A renormalized lower bound for a spin-½ chain with XZ, ZX, YY and X terms

Each site n ∈ ℤ has a spin ½, with Pauli matrices Xₙ, Yₙ, Zₙ, and

H = Σₙ [−XₙZₙ₊₁ − ZₙXₙ₊₁ − YₙYₙ₊₁ + 0.75 Xₙ].

Bound the ground-state energy per site, e, by consistent marginals that a matrix-product tensor compresses.

Bounds are rounded outwards (lower ones down, upper ones up). Gaps come from the printed numbers.

Take the matrix-product state with A(↑) = [[−4, 5], [−5, −1]] and A(↓) = [[9, 2], [−2, 0]]. On the entries 11, 12, 22 of a symmetric M, its transfer map M → ΣAMAᵀ is [[97, −4, 29], [2, −25, −5], [29, 10, 1]], with leading eigenvalue 105.08. Contracting with the left and right fixed points [[0.782, −0.004], [−0.004, 0.218]] and [[0.782, 0.004], [0.004, 0.218]] (shown rounded) gives ⟨XₙZₙ₊₁⟩ = 0.5976, ⟨ZₙXₙ₊₁⟩ = 0.5976, ⟨YₙYₙ₊₁⟩ = 0.4828 and ⟨Xₙ⟩ = −0.5310, so e ≤ −2.0762. Bond dimension χ = 32 gives e ≤ −2.096467. The best product state found has −1.561358, which puts the correlation energy at about 0.535109. Gaps to −2.096467, in brackets below, are fractions of that.

Minimizing the energy over density matrices of a window whose left and right marginals agree gives e ≥ −3.071 on 2 sites (182%), −2.186 on 3 (17%), −2.174 on 4 (14%), −2.109 on 5 (2.3%), −2.108 on 6 (2.2%) and −2.0983 on 7 (0.34%), the last in 4 s.

Beyond six sites, keep only ω = (1⊗W⊗1)ρ(1⊗W⊗1)ᵀ, of side 4χ², where W sends the inner spins to the product of their matrices: ↑↑ → [[−9, −25], [25, −24]], ↑↓ → [[−46, −8], [−43, −10]], ↓↑ → [[−46, 43], [8, −10]], ↓↓ → [[77, 18], [−18, −4]], and so on. If R and L multiply in one more spin's matrix on the right and on the left, the next length's ω′ ⪰ 0 has tr_right ω′ = (1⊗R)ω(1⊗R)ᵀ and tr_left ω′ = (L⊗1)ω(L⊗1)ᵀ. The true state meets all these conditions whatever the tensor, so each entry below is a lower bound on e. A column ends when it stalls, closes the gap or grows costly.

sites | side of ρ | the tensor above | a χ = 3 tensor with energy −2.0934 | a χ = 4 tensor with energy −2.096371
8 | 256 | −2.0984 (0.36%), 0.5 s | −2.0983 (0.34%), 0.9 s | −2.0983 (0.34%), 5 s
12 | 4096 | −2.0978 (0.25%), 0.7 s | −2.09698 (0.096%), 3 s | −2.09658 (0.021%), 17 s
16 | 65536 | −2.0978 (0.25%), 0.9 s | −2.09696 (0.092%), 4 s | −2.096514 (0.0088%), 35 s
24 | 2²⁴ | not run | −2.09696 (0.092%), 7 s | −2.096511 (0.0082%), 72 s

Compression leaves a gap of 0.000044 at best in this table, 42 times smaller than the 0.001833 of seven full sites. A random χ = 2 tensor gives −2.0982 (0.32%) on 12 sites. Altogether −2.096511 ≤ e ≤ −2.096467. The lower bound comes from the table's entry for 24 sites and χ = 4, and the upper from the state with χ = 32, by separate certificates that are not printed.

uncertified mean | optimum on 24 sites, χ = 4 | a trial state of large χ
XₙZₙ₊₁ | 0.6058 | 0.6058
ZₙXₙ₊₁ | 0.6058 | 0.6058
YₙYₙ₊₁ | 0.4661 | 0.4659
Xₙ | −0.5583 | −0.5585